Moment hierarchy for the spin-3/2 Heisenberg model on a six-coordinated trigonal net, J = (−0.8, 0.6, 1)

Spins 3/2 sit on an infinite six-coordinated trigonal net. Its 3D cell has three sites (A1 to A3), and A2(0,0,−1) is A2 shifted by (0,0,−1) cells. Each cell's nine bonds form three symmetry classes:
class 1, J₁ = −0.8: A1–A2(0,0,−1), A1–A3(0,0,1), A2–A3 (making chains)
class 2, J₂ = 0.6: A1–A2, A1–A3, A2–A3(0,0,1) (making chains)
class 3, J₃ = 1: A1–A2(0,−1,0), A1–A3(−1,−1,0), A2–A3(−1,0,1) (making chains)
H = Σ J Sᵢ·Sⱼ counts each bond once, with ħ = 1. Bound the ground-state energy per site, e.

Bounds and proved ranges are rounded outwards (lower ends down, upper ends up), and a tiny safety margin can shift even round values. Gaps and percentages come from the printed numbers.

Let c₁, c₂, c₃ be the means of ⟨S·S⟩ over each class. Then e = −0.8 c₁ + 0.6 c₂ + c₃. Adding angular momenta shows −c₁ ≥ −9/4 on a bond, c₂ + 2c₃ ≥ −33/4 on a three-arm star (A1, A2, A2(0,−1,0), A3(−1,−1,0)) and 2c₂ + 2c₃ ≥ −21/2 on a four-arm star (A1, A2, A3, A2(0,−1,0), A3(−1,−1,0)). Multiplying by 0.8, 0.4 and 0.1 and summing gives e ≥ −6.1500.

Any state bounds e from above. These repeat a unit along the given cell vectors, perhaps with commuting or disjoint gates on top, so that interval arithmetic can evaluate them on the infinite lattice.
optimized unit | repeated by | e ≤
six unentangled spins | (1,0,0) (0,1,0) (0,0,2) | −5.4 + 10⁻⁶
six spins with 18 commuting gates exp(−iθSᶻSᶻ), one a bond, in local axes | (1,0,0) (0,1,0) (0,0,2) | −5.6331
one 8-site and one 4-site cluster | (1,1,−2) (1,0,0) (0,1,2) | −5.5418
two 6-site clusters joined by six 2-site gates | (1,2,0) (1,0,0) (0,0,2) | −5.5919

The matrix ⟨P†Q⟩ over any list of operators is positive semidefinite in every state. A ground state averaged over symmetries keeps its energy, so entries can be equated under translations and 6 point operations, and many vanish or coincide by spin symmetries and time reversal. Optimizing over the remaining entries, or moments, is a semidefinite program, whose dual certificate is verified in interval arithmetic. The list is centred on A1, with 1 included, and reach is the sum of an operator's sites' distances from the centre, in bonds. For example, with A1, A2(0,0,−1), A2 as sites 0 to 2, the matrix's real part, summed over components, includes
P \ Q | S₀ | S₁ | S₂ | iS₀×S₁ | iS₀×S₂
S₀ | 15/4 | c₁ | c₂ | −c₁ | −c₂
S₁ | c₁ | 15/4 | ⟨S₁·S₂⟩ | c₁ | 0
S₂ | c₂ | ⟨S₁·S₂⟩ | 15/4 | 0 | c₂
iS₀×S₁ | −c₁ | c₁ | 0 | 225/16 − c₁ − ⟨(S₀·S₁)²⟩ | (15/4)⟨S₁·S₂⟩ − Re⟨(S₀·S₁)(S₀·S₂)⟩
iS₀×S₂ | −c₂ | 0 | c₂ | (15/4)⟨S₁·S₂⟩ − Re⟨(S₀·S₁)(S₀·S₂)⟩ | 225/16 − c₂ − ⟨(S₀·S₂)²⟩

rung | operators added (how many) | moments | e ≥ | relative gap to −5.6331 | uncertified c₁, c₂, c₃ | seconds
1 | Sᵢ to reach 1 (7) | 10 | −9.0001 | 60% | 3.75, −3.75, −3.75 | <0.1
2 | Sᵢ to reach 2 (29) | 57 | −9.0001 | 60% | 3.75, −3.75, −3.75 | <0.1
3 | Sᵢ·Sⱼ on bonds to reach 4 (49) | 277 | −9.0001 | 60% | 3.75, −3.75, −3.75 | <0.1
4 | Sᵢ×Sⱼ on bonds to reach 2 (9) | 288 | −5.8779 | 4.3% | 2.20, −2.49, −2.62 | 0.1
5 | rank-2 SᵢSⱼ on bonds to reach 2 (9) | 288 | −5.8779 | 4.3% | 2.20, −2.49, −2.62 | 0.1
6 | products of spins two steps apart to reach 2 (102) | 1238 | −5.7562 | 2.2% | 2.16, −2.44, −2.56 | 1
7 | three-spin products to reach 2 (60) | 1384 | −5.7478 | 2.0% | 2.16, −2.43, −2.56 | 2
8 | Sᵢ to reach 3 (83); Sᵢ·Sⱼ on bonds to reach 5 (125); Sᵢ×Sⱼ on bonds to reach 4 (49); rank-2 SᵢSⱼ on bonds to reach 4 (49) | 4273 | −5.7072 | 1.3% | 2.16, −2.41, −2.53 | 19
Rank 2 is the symmetric traceless part of the tensor product, and pairs two steps apart get all three products. Three-spin products live on connected triples, as Sᵢ(Sⱼ·Sₖ) and Sᵢ·(Sⱼ×Sₖ). The levels of a bond require −c₁ ≥ −2.25, but rungs 1, 2 and 3 have −3.75, −3.75 and −3.75. Rung 4 has −2.20.

Starting from rung 7's −5.7478, each group of operators is either dropped or extended by one shell, and the extensions' gains were used to choose rung 8:
operators | e ≥ if dropped | next reach (how many) | moments | e ≥ if extended
Sᵢ | −5.8029 | 3 (83) | 2406 | −5.7147
Sᵢ·Sⱼ on bonds | −5.7568 | 5 (125) | 2497 | −5.7465
Sᵢ×Sⱼ on bonds | −5.7859 | 3 (33) | 1988 | −5.7377
rank-2 SᵢSⱼ on bonds | −5.7478 | 3 (33) | 1988 | −5.7478
products of spins two steps apart | −5.8372 | 3 (198) | 2608 | −5.7419
three-spin products | −5.7562 | not run | – | –
Dropping products of spins two steps apart costs most, 0.0894 or 78% of that rung's gap. Of the extensions that were run, that of Sᵢ gains most, 0.0331 or 29% of that rung's gap. Adding Sᵢ×Sⱼ on bonds gained 3.1222 at first, but only 0.0381 of that is lost by dropping them now.

Rung 8 raises the −6.1500 worked out above to −5.7072, with a separate certificate that isn't printed. So −5.7072 ≤ e ≤ −5.6331, which is 0.2331 to 0.3072 below the unentangled state's −5.4. Quantum Monte Carlo on 1080 sites at temperature 1/20 gives an uncertified −5.6662 ± 0.0013, 55% of the way from the lower bound to the upper. Minimizing and maximizing a mean under rung 7 and e ≤ −5.6331 bounds it too.
symmetry-averaged mean | rung 8, uncertified | best trial state | proved range
c₁ | 2.163 | 2.163 | 1.960 to 2.248
c₂ | −2.413 | −2.375 | −2.651 to −2.096
c₃ | −2.529 | −2.478 | −2.725 to −2.294
S·S on A1–A1(0,0,1) (2 steps) | −2.196 | not run | −2.496 to −1.785
S·S on A1–A2(0,−1,−1) (2 steps) | 2.180 | not run | ≥ 1.911
S·S on A1–A1(1,0,0) (3 steps) | 2.151 | not run | ≥ 1.638
S·S on A1–A2(0,−1,1) (3 steps) | 2.156 | not run | not run
S·S on A1–A2(0,−1,−2) (4 steps) | −2.176 | not run | not run

At other values of the spin S, rung 7 and a state with commuting gates, its repeating unit and angles chosen afresh for each row, give these bounds, beside the rung's uncertified means, all divided by S²:
S | e/S² ≥ | e/S² ≤ | relative gap | c₁ | c₂ | c₃ | S·S on A1–A1(0,0,1)
1/2 | −2.9407 | −2.7391 | 7.4% | 0.86 | −1.24 | −1.51 | −0.91
1 | −2.6426 | −2.5586 | 3.3% | 0.94 | −1.12 | −1.22 | −0.97
2 | −2.5133 | −2.4769 | 1.5% | 0.97 | −1.06 | −1.10 | −0.99
5/2 | −2.4894 | −2.4611 | 1.1% | 0.98 | −1.05 | −1.08 | −0.99
3 | −2.4738 | −2.4507 | 0.94% | 0.98 | −1.04 | −1.06 | −0.99